Temple's inequality for a lattice exciton on the complete bipartite graph of 2 + 4 sites

The bonds ⟨ij⟩ are 1–3, 1–4, 1–5, 1–6, 2–3, 2–4, 2–5, 2–6. An electron hops with amplitude −t and a hole with −t′. They have energy U on the same site and V on bonded sites. Enclose the lowest eigenvalue E₀ for
  (a) t = 1; t′ = 3; U = −3; V = −1
  (b) t = 3; t′ = 4; U = −12; V = −2
  (c) t = 1; t′ = 1; U = −6; V = −2

Bounds on energies and overlaps are rounded outwards (lower ones down, upper ones up). Percentages come from the rounded numbers as printed.

(a) Let ψ depend on the particles' sites, in the order named. No off-diagonal element is positive, so by Perron–Frobenius some ground state is nonnegative and has every symmetry. Up to the site permutations (3 4 5 6), (1 2) and (3 4), the amplitudes (with their weights) are ψ₁ on [1,1] (2), ψ₂ on [1,2] (2), ψ₃ on [1,3] (8), ψ₄ on [3,1] (8), ψ₅ on [3,3] (4), ψ₆ on [3,4] (12). The weight w counts the configurations that share an amplitude. H is symmetric for the squared norm Σ wψ², and ⟨H⟩ = Σ wψ(Hψ)/Σ wψ². On the amplitudes, H acts as
  (Hψ)₁ = −3ψ₁ − 12ψ₃ − 4ψ₄
  (Hψ)₂ = −12ψ₃ − 4ψ₄
  (Hψ)₃ = −3ψ₁ − 3ψ₂ − ψ₃ − ψ₅ − 3ψ₆
  (Hψ)₄ = −ψ₁ − ψ₂ − ψ₄ − 3ψ₅ − 9ψ₆
  (Hψ)₅ = −2ψ₃ − 6ψ₄ − 3ψ₅
  (Hψ)₆ = −2ψ₃ − 6ψ₄

Delete row and column 3. What is left maps (3, 2, 5, 5, 3) to (−29, −20, −52, −45, −30), so none of its levels is below the smallest entry-by-entry ratio of the second vector to the first (Barta). By interlacing, the second level of these equations is at least β = −52/5. Then ⟨(H − E₀)(H − β)⟩ ≥ 0 gives E₀ ≥ ⟨H⟩ − σ²/(β − ⟨H⟩), for a state of variance σ² with ⟨H⟩ < β (Temple), while E₀ ≤ ⟨H⟩.

ψ = (4, 3, 2, 2, 2, 1) has Hψ = (−44, −32, −28, −24, −22, −16), and
  ⟨ψ|ψ⟩ = 32 + 18 + 32 + 32 + 16 + 12 = 142
  ⟨ψ|Hψ⟩ = −352 − 192 − 448 − 384 − 176 − 192 = −1744
  ⟨Hψ|Hψ⟩ = 3872 + 2048 + 6272 + 4608 + 1936 + 3072 = 21808
So ⟨H⟩ = −1744/142 = −872/71 ≤ −12.2816 and σ² = 21808/142 − (1744/142)² ≈ 2.7376. In terms of the three sums, Temple's bound is (β⟨ψ|Hψ⟩ − ⟨Hψ|Hψ⟩)/(β⟨ψ|ψ⟩ − ⟨ψ|Hψ⟩), so E₀ ≥ [−(52/5)·(−1744) − 21808]/[−(52/5)·142 + 1744] = −2294/167 ≥ −13.7366.

ψ = (14, 10, 8, 8, 7, 5) has Hψ = (−170, −128, −102, −98, −85, −64), and
  ⟨ψ|ψ⟩ = 392 + 200 + 512 + 512 + 196 + 300 = 2112
  ⟨ψ|Hψ⟩ = −4760 − 2560 − 6528 − 6272 − 2380 − 3840 = −26340
  ⟨Hψ|Hψ⟩ = 57800 + 32768 + 83232 + 76832 + 28900 + 49152 = 328684
So ⟨H⟩ = −26340/2112 = −2195/176 ≤ −12.4715 and σ² = 328684/2112 − (26340/2112)² ≈ 0.0863. Then E₀ ≥ [−(52/5)·(−26340) − 328684]/[−(52/5)·2112 + 26340] ≥ −12.5133. This state's squared overlap with the ground state is at least (β − ⟨H⟩)/(β − E₀) (Eckart), and so by the lower bound at least 0.980.

Hence −12.5133 ≤ E₀ ≤ −12.4715, a gap of 0.44% of the trial energy's depth below the best unsymmetrized configuration (at −3). Numerically (uncertified) E₀ ≈ −12.4792, so the lower bound has 82% of the slack.

(b) Now
  (Hψ)₁ = −12ψ₁ − 16ψ₃ − 12ψ₄
  (Hψ)₂ = −16ψ₃ − 12ψ₄
  (Hψ)₃ = −4ψ₁ − 4ψ₂ − 2ψ₃ − 3ψ₅ − 9ψ₆
  (Hψ)₄ = −3ψ₁ − 3ψ₂ − 2ψ₄ − 4ψ₅ − 12ψ₆
  (Hψ)₅ = −6ψ₃ − 8ψ₄ − 12ψ₅
  (Hψ)₆ = −6ψ₃ − 8ψ₄

Delete row and column 3. What is left maps (3, 2, 2, 2, 1) to (−60, −24, −39, −40, −16), so β = −20.

ψ = (4, 2, 2, 2, 2, 1) has Hψ = (−104, −56, −43, −42, −52, −28), and
  ⟨ψ|ψ⟩ = 32 + 8 + 32 + 32 + 16 + 12 = 132
  ⟨ψ|Hψ⟩ = −832 − 224 − 688 − 672 − 416 − 336 = −3168
  ⟨Hψ|Hψ⟩ = 21632 + 6272 + 14792 + 14112 + 10816 + 9408 = 77032
So ⟨H⟩ = −3168/132 = −24 and σ² = 77032/132 − (3168/132)² ≈ 7.5758. Then E₀ ≥ [−20·(−3168) − 77032]/[−20·132 + 3168] = −1709/66 ≥ −25.8940.

ψ = (16, 8, 7, 7, 8, 4) has Hψ = (−388, −196, −170, −166, −194, −98), and
  ⟨ψ|ψ⟩ = 512 + 128 + 392 + 392 + 256 + 192 = 1872
  ⟨ψ|Hψ⟩ = −12416 − 3136 − 9520 − 9296 − 6208 − 4704 = −45280
  ⟨Hψ|Hψ⟩ = 301088 + 76832 + 231200 + 220448 + 150544 + 115248 = 1095360
So ⟨H⟩ = −45280/1872 = −2830/117 ≤ −24.1880 and σ² = 1095360/1872 − (45280/1872)² ≈ 0.0672. Then E₀ ≥ [−20·(−45280) − 1095360]/[−20·1872 + 45280] = −1186/49 ≥ −24.2041. This state's squared overlap with the ground state is at least 0.996.

Hence −24.2041 ≤ E₀ ≤ −24.1880, a gap of 0.13% of the trial energy's depth below the best unsymmetrized configuration (at −12). Numerically E₀ ≈ −24.1904, so the lower bound has 85% of the slack.

(c) Now
  (Hψ)₁ = −6ψ₁ − 4ψ₃ − 4ψ₄
  (Hψ)₂ = −4ψ₃ − 4ψ₄
  (Hψ)₃ = −ψ₁ − ψ₂ − 2ψ₃ − ψ₅ − 3ψ₆
  (Hψ)₄ = −ψ₁ − ψ₂ − 2ψ₄ − ψ₅ − 3ψ₆
  (Hψ)₅ = −2ψ₃ − 2ψ₄ − 6ψ₅
  (Hψ)₆ = −2ψ₃ − 2ψ₄

Delete row and column 4. What is left maps (4, 1, 2, 2, 1) to (−32, −8, −14, −16, −4), so β = −8.

ψ = (3, 1, 1, 1, 2, 0) has Hψ = (−26, −8, −8, −8, −16, −4), and
  ⟨ψ|ψ⟩ = 18 + 2 + 8 + 8 + 16 = 52
  ⟨ψ|Hψ⟩ = −156 − 16 − 64 − 64 − 128 = −428
  ⟨Hψ|Hψ⟩ = 1352 + 128 + 512 + 512 + 1024 + 192 = 3720
So ⟨H⟩ = −428/52 = −107/13 ≤ −8.2307 and σ² = 3720/52 − (428/52)² ≈ 3.7929. Then E₀ ≥ [−8·(−428) − 3720]/[−8·52 + 428] = −74/3 ≥ −24.6667.

ψ = (6, 2, 2, 2, 3, 1) has Hψ = (−52, −16, −18, −18, −26, −8), and
  ⟨ψ|ψ⟩ = 72 + 8 + 32 + 32 + 36 + 12 = 192
  ⟨ψ|Hψ⟩ = −624 − 64 − 288 − 288 − 312 − 96 = −1672
  ⟨Hψ|Hψ⟩ = 5408 + 512 + 2592 + 2592 + 2704 + 768 = 14576
So ⟨H⟩ = −1672/192 = −209/24 ≤ −8.7083 and σ² = 14576/192 − (1672/192)² ≈ 0.0816. Then E₀ ≥ [−8·(−1672) − 14576]/[−8·192 + 1672] = −150/17 ≥ −8.8236. This state's squared overlap with the ground state is at least 0.860.

Hence −8.8236 ≤ E₀ ≤ −8.7083, a gap of 4.3% of the trial energy's depth below the best unsymmetrized configuration (at −6). Numerically E₀ ≈ −8.7149, so the lower bound has 94% of the slack.